Lowest level of a polyomino of 13 squares with hard, free and attractive walls

· A · · ·
· B C D E
F G H I J
K L · M ·

In the union of these 13 unit squares, a particle has the energy ∫|∇ψ|² + ∮αψ², so that ∂ψ/∂n + αψ = 0 on the boundary. Here α = −1 along the top of F; α = 0 (free, or Neumann) along the left of AB; and α = ∞ (hard, ψ = 0) on every other wall. Bound the lowest eigenvalue λ, in the continuum, and decide its sign. Then bound the probabilities of some well-occupied squares.

Bounds, including those on probabilities, are rounded outwards (lower ones down, upper ones up). Gaps and the probabilities' ranges come from the printed numbers.

Along a straight run of squares, the energy per unit probability is at least the lowest level of an interval with the same length and end coefficients.

direction | runs | length | α at the ends | level ≥
along x | A | 1 | 0, ∞ | 2.467
along x | BCDE | 4 | 0, ∞ | 0.154
along x | FGHIJ | 5 | ∞, ∞ | 0.394
along x | KL | 2 | ∞, ∞ | 2.467
along x | M | 1 | ∞, ∞ | 9.869
along y | ABGL | 4 | ∞, ∞ | 0.616
along y | CH, EJ | 2 | ∞, ∞ | 2.467
along y | DIM | 3 | ∞, ∞ | 1.096
along y | FK | 2 | −1, ∞ | −0.917

No square's two runs are cheaper than F's, so slicing gives λ ≥ −0.523.

From above, try a piecewise bilinear ψ with these corner values:

 ·  0  0  ·  ·  ·
 · 12  0  0  0  0
 0 18 13  5  2  0
 0  9  0  0  0  0
 0  0  0  0  0  ·

Summed over A to M, ∫|∇ψ|² = (576 + 1024 + 646 + 96 + 16 + 1296 + 1036 + 646 + 96 + 16 + 324 + 324 + 0)/6 = 1016 and ∫ψ² = (576 + 4660 + 1036 + 156 + 16 + 2268 + 4114 + 1036 + 156 + 16 + 324 + 324 + 0)/36 = 2447/6. The integral of ψ² is 108 where α = −1. So λ ≤ 5448/2447 ≤ 2.227.

Hersch's method gives each shared edge its own number p, and adds p∫ψ² over that edge to the energy on one side and −p∫ψ² on the other, which changes nothing in total. Each square then separates into intervals with these Robin coefficients at their ends (α at walls), and λ is at least the lowest square's level. The table gives each interval's two coefficients and its ground state, with rounded constants and coordinates measured within the square, and adds up the exact levels, each rounded down.

square | x ends: ground state | y ends: ground state | level ≥
A | (0, ∞): cos(πx/2) | (−1.28, ∞): sinh(0.943(1−y)) | 2.467 − 0.889 = 1.578
B | (0, 0.92): cos(0.834x) | (0, 1.28): cos(0.938y) | 0.695 + 0.880 = 1.575
C | (−0.92, 0.87): cosh(0.930(1−x) + 1.7) | (−0.01, ∞): sin(1.56(1−y)) | −0.865 + 2.447 = 1.582
D | (−0.87, 1.09): sinh(0.825(1−x) + 0.99) | (−0.1, ∞): sin(1.50(1−y)) | −0.681 + 2.263 = 1.582
E | (−1.09, ∞): sinh(0.524(1−x)) | (−0.28, ∞): sin(1.37(1−y)) | −0.275 + 1.874 = 1.599
F | (∞, 0.07): sin(1.61x) | (0.93, −1): cosh(1.01y + 1.6) | 2.605 − 1.023 = 1.582
G | (−0.07, 0.88): cos(0.764x + 0.091) | (1.53, 0): cos(0.994(1−y)) | 0.584 + 0.988 = 1.572
H | (−0.88, 0.57): cosh(0.948(1−x) + 0.69) | (∞, 0.01): sin(1.58y) | −0.900 + 2.487 = 1.587
I | (−0.57, 1.43): sin(0.187(1−x) + 0.13) | (2.89, 0.1): sin(1.24y + 0.41) | 0.034 + 1.548 = 1.582
J | (−1.43, ∞): sinh(1.19(1−x)) | (∞, 0.28): sin(1.73y) | −1.407 + 2.996 = 1.589
K | (∞, −0.49): sin(1.18x) | (∞, −0.93): sin(0.455y) | 1.382 + 0.207 = 1.589
L | (0.49, ∞): sin(1.83(1−x)) | (∞, −1.53): sinh(1.33y) | 3.356 − 1.769 = 1.587
M | (∞, ∞): sin(πx) | (∞, −2.89): sinh(2.87y) | 9.869 − 8.246 = 1.623

Hence λ ≥ 1.572, set by G. Subdividing tightens this. Each row below uses the optimal p on its grid for the lower bound, and Rayleigh–Ritz with piecewise biquadratic functions for the upper one. The best trial state's kinetic energy is 2.11. Graded parts grow as 1:3:5:… from both ends.

parts per side | numbers p | functions | lower | upper | gap/kinetic energy | time
1 | 16 | 38 | 1.579 | 1.749 | 8.1% | 9 ms
2 equal | 84 | 180 | 1.636 | 1.724 | 4.2% | 20 ms
4 graded | 376 | 776 | 1.684 | 1.713 | 1.4% | 40 ms
8 graded | 1584 | 3216 | 1.7021 | 1.7111 | 0.43% | 0.1 s
16 graded | 6496 | 13088 | 1.7081 | 1.7107 | 0.12% | 0.9 s

The attraction is too weak to pull λ below zero, which the printed certificate is the first to prove.

Add a potential ±v where the ground state has probability P. As a trial state it gives λ(±v) ≤ λ ± vP, so with λ ≤ 1.7107, Hersch's lower bounds on λ(+v) and λ(−v) confine P.

place | v | λ(+v) ≥ | λ(−v) ≥ | proved range of P | best trial state
B | 0.2 | 1.7632 | 1.6462 | 26.2% to 32.3% | 29.2%
G | 0.5 | 1.8371 | 1.5645 | 25.2% to 29.3% | 27.3%
F | 0.2 | 1.7427 | 1.6671 | 16.0% to 21.8% | 18.9%
H | 0.5 | 1.7380 | 1.6701 | 5.4% to 8.2% | 6.7%